A one-dimensional atom ABCD with contact forces

The real line holds one particle A of mass 5 and charge −1, one particle B of mass 1 and charge 1, one particle C of mass 1 and charge −1 and a fixed centre D of charge 1. H = Σpᵢ²/2mᵢ + Σgᵢⱼδ(xᵢ − xⱼ) over six pairs (ħ = 1), with the charges' products g(AB) = −1, g(AC) = 1, g(AD) = −1, g(BC) = −1, g(BD) = 1 and g(CD) = −1. Is ABCD stable, and where is the bottom E of its spectrum?

Decimal bounds, including those on the margin of stability, are rounded outwards (lower ones down, upper ones up). Percentages come from the printed bounds.

A pair of reduced mass μ has the cusp exp(−κ|x|), with κ = −μg: κ(AB) = 1 × 5/6 = 5/6, κ(AC) = −1 × 5/6 = −5/6, κ(AD) = 1 × 5 = 5, κ(BC) = 1 × 1/2 = 1/2, κ(BD) = −1 × 1 = −1 and κ(CD) = 1 × 1 = 1. So AB is bound at −½ × 5/6 × 1 = −5/12, AD is bound at −½ × 5 × 1 = −5/2, BC is bound at −½ × 1/2 × 1 = −1/4 and CD is bound at −½ × 1 × 1 = −1/2.

Share each particle's kinetic energy equally among its attractive pairs (two for A, two for B, two for C), which then have reduced masses μ(AB) = 5/3, μ(AD) = 10, μ(BC) = 1 and μ(CD) = 2. Dropping the AC and BD repulsion leaves E ≥ −Σμg²/2 = −22/3 ≥ −7.3334.

Barta: E is at least the least Hψ/ψ of any positive ψ. The product ψ of the six cusps cancels every δ, and decays in each gap at the rate a = Σκ of the pairs spanning it. With vᵢ = −∂ᵢ ln ψ/mᵢ, the twelve orderings up to reflection have
ordering | a | v | Hψ/ψ = −Σ½mv²
ABCD | 5, 11/3, 5 | −1, 4/3, −4/3, 0 | −77/18
ABDC | 5, 11/3, 2/3 | −1, 4/3, 0, 2/3 | −65/18
ACBD | 5, 22/3, 5 | −1, −7/3, 7/3, 0 | −143/18
ACDB | 5, 22/3, 1/3 | −1, −7/3, 0, 1/3 | −95/18
ADBC | 5, 0, 2/3 | −1, 0, −2/3, 2/3 | −53/18
ADCB | 5, 0, 1/3 | −1, 0, −1/3, 1/3 | −47/18
BACD | 1/3, 11/3, 5 | −1/3, −2/3, −4/3, 0 | −37/18
BADC | 1/3, 11/3, 2/3 | −1/3, −2/3, 0, 2/3 | −25/18
BCAD | 1/3, 0, 5 | −1/3, 1/3, −1, 0 | −47/18
BDAC | 1/3, 22/3, 2/3 | −1/3, 0, 4/3, 2/3 | −85/18
CABD | 2/3, 22/3, 5 | −2/3, −4/3, 7/3, 0 | −133/18
CBAD | 2/3, 0, 5 | −2/3, 2/3, −1, 0 | −53/18
The least value, in ACBD, proves E ≥ −143/18 ≥ −7.9445. The rate between AD and BC is 0, so ψ is not normalizable and is no trial state.

The v need not be a gradient. Squaring ∂ᵢ + mᵢvᵢ proves E ≥ −max Σ½mv² whenever the separation speeds of two neighbours, before and after their exchange, add up to at least −2g: 2 for AB, −2 for AC, 2 for AD, 2 for BC, −2 for BD and 2 for CD. The centre D keeps v = 0. The optimum rounds to this, with v reversed and negated in mirror images.
ordering | v | Σ½mv²
ABCD | −0.97, 0.38, −1.02, 0 | 2.94465
ABDC | −0.71, 1.53, 0, 0.98 | 2.9109
ACBD | −0.04, −1.59, 1.81, 0 | 2.9061
ACDB | −0.51, −2.13, 0, 0 | 2.9187
ADBC | −1.02, 0, −0.47, 0.66 | 2.92925
ADCB | −1.02, 0, −0.13, 0.74 | 2.88325
BACD | −1.36, −0.71, −1.2, 0 | 2.90505
BADC | −0.73, −0.97, 0, 0.8 | 2.9387
BCAD | −0.88, 0.53, −0.98, 0 | 2.92865
BDAC | −0.17, 0, 1.03, 0.65 | 2.87795
CABD | −0.02, −0.47, 2.17, 0 | 2.9069
CBAD | −0.93, −0.34, −0.98, 0 | 2.89125
In ADBC, for instance, AD has 1.02 + 0.98 = 2 with DABC, DB has −0.47 − 1.53 = −2 with ABDC and BC has 1.13 + 0.87 = 2 with ADCB. Hence E ≥ −2.94465.

For an upper bound, let the rate in a gap depend freely on the two groups that it separates: a = 5 for A–BCD, 0.61 for B–ACD, 0.66 for C–ABD, 5.3 for D–ABC, 4.5 for AB–CD, 6.6 for AC–BD and 0.29 for AD–BC.
ordering | probability | v | Σ½mv² | contacts Σga
ABCD | 0.0016 | −1, 0.5, −0.8, 0 | 2.945 | −5 − 4.5 − 5.3 = −14.8
ABDC | 0.0125 | −1, 0.5, 0, 0.66 | 2.843 | −5 + 4.5 − 0.66 = −1.16
ACBD | 0.0011 | −1, −1.6, 1.3, 0 | 4.625 | 5 − 6.6 + 5.3 = 3.7
ACDB | 0.0092 | −1, −1.6, 0, 0.61 | 3.966 | 5 − 6.6 + 0.61 = −0.99
ADBC | 0.1935 | −1, 0, −0.37, 0.66 | 2.786 | −5 + 0.29 − 0.66 = −5.37
ADCB | 0.2094 | −1, 0, −0.32, 0.61 | 2.737 | −5 − 0.29 − 0.61 = −5.9
BACD | 0.0127 | −0.61, −0.778, −0.8, 0 | 2.019 | −0.61 + 4.5 − 5.3 = −1.41
BADC | 0.1022 | −0.61, −0.778, 0, 0.66 | 1.917 | −0.61 − 4.5 − 0.66 = −5.77
BCAD | 0.1975 | −0.61, 0.32, −1.002, 0 | 2.747 | −0.61 + 0.29 − 5.3 = −5.62
BDAC | 0.0697 | −0.61, 0, 1.188, 0.66 | 3.932 | 0.61 − 6.6 + 0.66 = −5.33
CABD | 0.0080 | −0.66, −1.188, 1.3, 0 | 4.591 | 0.66 − 6.6 + 5.3 = −0.64
CBAD | 0.1826 | −0.66, 0.37, −1.002, 0 | 2.796 | −0.66 − 0.29 − 5.3 = −6.25
The unrounded entries give E ≤ −2.7734, and sums of 3, 8 and 24 such functions give −2.7774, −2.7879 and −2.7969 (0.67 s).

Against E ≤ −2.7969, relative gaps are 162% for shared kinetic energy, 184% for Barta and 4.0% for the unrounded v, whose bound is −2.9091 (20 ms). Dropping the AC repulsion lowers that to −3.494. Dropping the BD repulsion lowers that to −3.425. Uncertified, the optimum's multipliers (and the trial state) give probability 0.168 (0.195) to ADCB, 0.190 (0.186) to ADBC and 0.156 (0.180) to CBAD, the trial state's three likeliest orderings, while ⟨δ⟩ is 0.56 (0.30) for AB, 0.23 (0.24) for AC, 4.64 (4.95) for AD, 0.57 (0.50) for BC, 0.10 (0.23) for BD and 0.39 (0.33) for CD.

The same bound on the fragments gives thresholds of −11/4 for AD + BC, at least −2.5651 for C + ABD, at least −2.5192 for B + ACD, −11/12 for AB + CD, at least −0.7763 for A + BCD, at least −0.6575 for D + ABC and 0 for AC + BD. So ABCD is stable, by at least 0.0469 and at most 0.1591, against AD + BC.